Building the Kantorovich potential of four atoms on 9 sites of a face-centred cubic lattice

A finite lattice model has four atoms, at most one per site. With coordinates in units of 1/√2, the sites are A (0,0,0), B (1,1,0), C (1,0,1), D (0,1,1), E (2,1,1), F (1,2,1), G (0,0,2), H (1,1,2), J (2,2,2). The soft-core pair energy 200/(1 + r⁶/27) is rounded to w = 193, 154, 100, 59, 22 at squared distances r² = 1, 2, 3, 4, 6. The mean occupations are ρ = A 0.3, B 0.5, C 0.55, D 0.55, E 0.5, F 0.45, G 0.35, H 0.55, J 0.25. A plan is a mixture of configurations (lists of occupied sites) with these means, and V is the least mean repulsion of any plan. No quantum state with these occupations has less.

The pair energies are
    B   C   D   E   F   G   H   J
A 193 193 193 100 100 154 100  22
B     193 193 193 193 100 154 100
C         193 193 154 193 193 100
D             154 193 193 193 100
E                 193 100 193 193
F                     100 193 193
G                         193  59
H                             193

Given any potential u on the sites, call a configuration's repulsion minus its sum of u its net energy. If c is the lowest of the 126 net energies, averaging gives V ≥ c + Σ u_i ρ_i. Start from the Hartree potential Σ_{j≠i} w_ij ρ_j, rounded: u = A 518, B 598, C 625, D 623, E 594, F 603, G 524, H 618, J 477. The lowest is AFGJ, with c = 628 − 518 − 603 − 524 − 477 = −1494, so V ≥ −1494 + 2351.7 = 857.7.

If every lowest configuration has at most k atoms in a set S, but ρ(S) > k, raising u on S by δ gains δ(ρ(S) − k), until a fuller configuration ties. Each step scans many sets for an S with a large gain. It lists the configurations that are lowest, then one that ties with them soonest and its present net energy.
1. S = CDFGH has ρ = 2.45 but gets 2 from AFGJ. ACFH has 3 there, at 933 − 518 − 625 − 603 − 618 = −1431, so δ = 63. Now u = (518, 598, 688, 686, 594, 666, 587, 681, 477), c = −1620, V ≥ 886.05.
2. S = ABCDEGH has ρ = 3.3 but gets at most 3 from ACFH, AFGJ. ADEH has 4 there, at 933 − 518 − 686 − 594 − 681 = −1546, so δ = 74. Now u = (592, 672, 762, 760, 668, 666, 661, 755, 477), c = −1842, V ≥ 908.25.
3. S = BCDEFJ has ρ = 2.8 but gets 2 from ACFH, ADEH. BCDH has 3 there, at 1119 − 672 − 762 − 760 − 755 = −1830, so δ = 12. Now u = (592, 684, 774, 772, 680, 678, 661, 755, 489), c = −1866, V ≥ 917.85.
4. S = BEFHJ has ρ = 2.25 but gets 2 from ACFH, ADEH, BCDH. BEGH has 3 there, at 933 − 684 − 680 − 661 − 755 = −1847, so δ = 19. Now u = (592, 703, 774, 772, 699, 697, 661, 774, 508), c = −1904, V ≥ 922.6.
5. S = ABCDEFJ has ρ = 3.1 but gets at most 3 from ACFH, ADEH, BCDH, BEGH. BCDJ has 4 there, at 879 − 703 − 774 − 772 − 508 = −1878, so δ = 26. Now u = (618, 729, 800, 798, 725, 723, 661, 774, 534), c = −1982, V ≥ 925.2.
6. S = BEFHJ has ρ = 2.25 but gets 2 from ACFH, ADEH, BCDH, BCDJ. AEFH has 3 there, at 879 − 618 − 725 − 723 − 774 = −1961, so δ = 21. Now u = (618, 750, 800, 798, 746, 744, 661, 795, 555), c = −2024, V ≥ 930.45.
7. S = CEG has ρ = 1.4 but gets 1 from ACFH, ADEH, AEFH, BCDH, BCDJ. AEFG has 2 there, at 747 − 618 − 746 − 744 − 661 = −2022, so δ = 2. Now u = (618, 750, 802, 798, 748, 744, 663, 795, 555), c = −2026, V ≥ 931.25.
8. S = DFGHJ has ρ = 2.15 but gets 2 from ACFH, ADEH, AEFG, AEFH, BCDH, BCDJ, BCFG, BDEG, BEFG. BDGJ has 3 there, at 745 − 750 − 798 − 663 − 555 = −2021, so δ = 5. Now u = (618, 750, 802, 803, 748, 749, 668, 800, 560), c = −2036, V ≥ 932.
9. S = CEGHJ has ρ = 2.2 but gets 2 from ACFH, ADEH, AEFG, AEFH, BCDH, BCDJ, BCFG, BDEG, BDGJ, BEFG. BCGJ has 3 there, at 745 − 750 − 802 − 668 − 560 = −2035, so δ = 1. Now u = (618, 750, 803, 803, 749, 749, 669, 801, 561), c = −2038, V ≥ 932.2.
10. S = CDEFGHJ has ρ = 3.2 but gets 3 from ACFH, ADEH, AEFG, AEFH, BCDH, BCDJ, BCFG, BCGJ, BDEG, BDGJ, BEFG. CDEH has 4 there, at 1119 − 803 − 803 − 749 − 801 = −2037, so δ = 1. Now u = (618, 750, 804, 804, 750, 750, 670, 802, 562), c = −2041, V ≥ 932.4.

The lowest configurations can now be mixed into ρ, and such a plan attains the bound:
probability | configuration | repulsion | sum of u
0.2 | ADEH | 193 + 100 + 100 + 154 + 193 + 193 = 933 | 2974
0.15 | BCGJ | 193 + 100 + 100 + 193 + 100 + 59 = 745 | 2786
0.15 | BEFG | 193 + 193 + 100 + 193 + 100 + 100 = 879 | 2920
0.15 | CDFH | 193 + 154 + 193 + 193 + 193 + 193 = 1119 | 3160
0.1 | AEFH | 100 + 100 + 100 + 193 + 193 + 193 = 879 | 2920
0.1 | BCDJ | 193 + 193 + 100 + 193 + 100 + 100 = 879 | 2920
0.05 | BCDH | 193 + 193 + 154 + 193 + 193 + 193 = 1119 | 3160
0.05 | BCFG | 193 + 193 + 100 + 154 + 193 + 100 = 933 | 2974
0.05 | CDEH | 193 + 193 + 193 + 154 + 193 + 193 = 1119 | 3160
Hence V = 0.2·933 + 0.15·745 + 0.15·879 + 0.15·1119 + 0.1·879 + 0.1·879 + 0.05·1119 + 0.05·933 + 0.05·1119 = 932.4, which is 243.7 below the mean field, Σ_{i<j} w_ij ρ_i ρ_j ≈ 1176.1. Relative to that 243.7, the gap was 31% initially, 9.9% after step 2, 3.0% after step 5, 0.16% after step 8 and 0.082% after step 9.

An error in the potential leaves the bound valid, at this price:
change | a lowest configuration | change in c | change in Σ u_i ρ_i | loss
u_C + 5 | ACFH | −5 | 2.75 | 2.25
u_C − 5 | ADEH | 0 | −2.75 | 2.75
u_H + 5 | ACFH | −5 | 2.75 | 2.25
u_H − 5 | AEFG | 0 | −2.75 | 2.75
u_E + 5 | ADEH | −5 | 2.5 | 2.5
u_E − 5 | ACFH | 0 | −2.5 | 2.5
u_G + 5 | AEFG | −5 | 1.75 | 3.25
u_G − 5 | ACFH | 0 | −1.75 | 1.75